Cutting a C₂₀H₁₄ hydrocarbon with two hexagons and two heptagons into fragments: lower bounds in the Hubbard model

The molecule is C₂₀H₁₄, with the SMILES C1=Cc2ccccc2C=C2C=Cc3ccccc3C=C12. Its 20 carbons, numbered in that order, have one π orbital each, and the 23 bonds are 1–2–…–20, 1–20, 3–8, 10–20 and 13–18. The Hamiltonian is H = −t Σ hᵢⱼ + U Σ nᵢ↑nᵢ↓, where hᵢⱼ = Σσ (c†ᵢσ cⱼσ + h.c.) hops along a bond. Here t = 1 and U = 12, so energies are in units of t.

We bound E₀, the lowest energy of this finite lattice model with 20 π electrons, using interacting pieces of at most seven atoms.

Bounds are rounded outwards (lower ones down, upper ones up). Gaps and percentages come from the printed numbers.

From above, the best determinant found, which breaks spin symmetry with |n↑ − n↓| up to 0.97, gives −3.639 and a matrix-product state of bond dimension 300 gives E₀ ≤ −4.922, with a hopping energy of −9.62. For a lower bound, put xᵢ = nᵢ − 1 and qᵢ = xᵢ²/2. Since Σxᵢ = 0, the on-site terms equal 12Σqᵢ, and any multiple μΣxᵢ can be subtracted. If H is cut into pieces, E₀ is at least the sum of their lowest eigenvalues, each taken over all electron numbers N and spins S (Anderson's bound).

Start with the hexagons and heptagons. Each term is shared equally among those of the four pieces that contain it. Here μ = 0. Like pieces share a row.

piece | how many | N, S | energy ≥
−(h₁₂ + h₁,₂₀ + h₂₃ + h₈₉ + h₉,₁₀) − (1/2)(h₃₈ + h₁₀,₂₀) + 12(q₁ + q₂ + q₉) + 6(q₃ + q₈ + q₁₀ + q₂₀) | 2 | 7, 1/2 | −1.698
−(h₃₄ + h₄₅ + h₅₆ + h₆₇ + h₇₈) − (1/2)h₃₈ + 6(q₃ + q₈) + 12(q₄ + q₅ + q₆ + q₇) | 2 | 6, 0 | −1.472

So E₀ ≥ −2×1.698 − 2×1.472 = −6.340. The pieces' ground states disagree: ⟨h₃₈⟩ is 0.21 in {1, 2, 3, 8, 9, 10, 20} but 0.29 in {3, 4, 5, 6, 7, 8} (the symmetry-averaged trial state has 0.40). Moving a little of a term to the piece where it contributes the higher energy raises the sum.

The next table tunes the shares, then adds a free-electron piece that spans the whole graph (its minimum is −Σ|one-electron levels|), and then lets overlapping pieces trade terms Sᵢ·Sⱼ, xᵢxⱼ and longer hops that cancel in the sum. Each entry has its own tuned μ.

pieces | how many | atoms in each | equal | tuned | free piece | trades | gap/hopping energy | seconds
bonds | 23 | 2 | −15.75 | −15.61 | −15.47 | −15.47 | 110% | 1.2
stars (an atom and its neighbours) | 20 | 3–4 | −8.55 | −6.23 | −6.23 | −6.18 | 13% | 4.8
connected triples | 32 | 3 | −9.46 | −7.39 | −7.39 | −7.37 | 25% | 9.6
hexagons and heptagons | 4 | 6–7 | −6.34 | −6.33 | −6.33 | −6.33 | 15% | 41
connected sets of four | 50 | 4 | −8.97 | −5.94 | −5.94 | −5.72 | 8.3% | 51
bonds with all their neighbours | 23 | 4–6 | −7.97 | −5.64 | −5.64 | −5.50 | 6.0% | 36

For the bonds with all their neighbours, the three steps remove 76%, 0% and 5% of the equal shares' gap. The stars end above the hexagons and heptagons, although the latter have up to seven atoms.

Here is a whole certificate on the stars, with the shares from the column “tuned” rounded. Here μ = 0. Copies are images under the twofold symmetry of H. A piece's slack is its mean in the symmetry-averaged trial state less its bound.

piece | copies | N, S | energy ≥ | slack
−0.5h₁₂ − 0.4h₂₃ + 1.45q₁ + 9.2q₂ − 0.05q₃ | 2 | 3, 1/2 | −0.257 | 0.047
−0.5h₁₂ − 0.4h₁,₂₀ + 9.2q₁ + 1.45q₂ − 0.05q₂₀ | 2 | 3, 1/2 | −0.257 | 0.042
−0.6h₁,₂₀ − 0.5h₁₀,₂₀ − 0.65h₁₉,₂₀ + 1.35q₁ − 0.1q₁₀ + 2.1q₁₉ + 11.75q₂₀ | 2 | 3, 1/2 or 5, 1/2 | −0.466 | 0.117
−0.6(h₂₃ + h₃₄) − 0.5h₃₈ + 1.35q₂ + 12.2q₃ + 1.65q₄ − 0.1q₈ | 2 | 3, 1/2 or 5, 1/2 | −0.435 | 0.116
−0.4h₃₄ − 0.45h₄₅ − 0.05q₃ + 8.65q₄ + 1.2q₅ | 2 | 3, 1/2 | −0.246 | 0.045
−0.5h₃₈ − 0.6h₇₈ − 0.65h₈₉ − 0.1q₃ + 1.65q₇ + 11.95q₈ + 2.05q₉ | 2 | 3, 1/2 or 5, 1/2 | −0.454 | 0.124
−0.55h₄₅ − 0.5h₅₆ + 1.7q₄ + 10.9q₅ − 0.1q₆ | 2 | 2, 0 or 4, 0 | −0.297 | 0.052
−0.5h₅₆ − 0.55h₆₇ − 0.1q₅ + 10.9q₆ + 1.7q₇ | 2 | 2, 0 or 4, 0 | −0.297 | 0.052
−0.45h₆₇ − 0.4h₇₈ + 1.2q₆ + 8.65q₇ − 0.05q₈ | 2 | 3, 1/2 | −0.246 | 0.045
−0.35(h₈₉ + h₉,₁₀) + 0.2q₈ + 7.85q₉ + 0.4q₁₀ | 2 | 3, 1/2 | −0.195 | 0.049

So E₀ ≥ −2×0.257 − 2×0.257 − 2×0.466 − 2×0.435 − 2×0.246 − 2×0.454 − 2×0.297 − 2×0.297 − 2×0.246 − 2×0.195 = −6.300. The slacks of all copies add up to 1.378, which is this certificate's gap, and 18% of that lies in the piece on {3, 7, 8, 9} and its image. The best entry in the table of all the cuts gives −5.50 ≤ E₀ ≤ −4.922.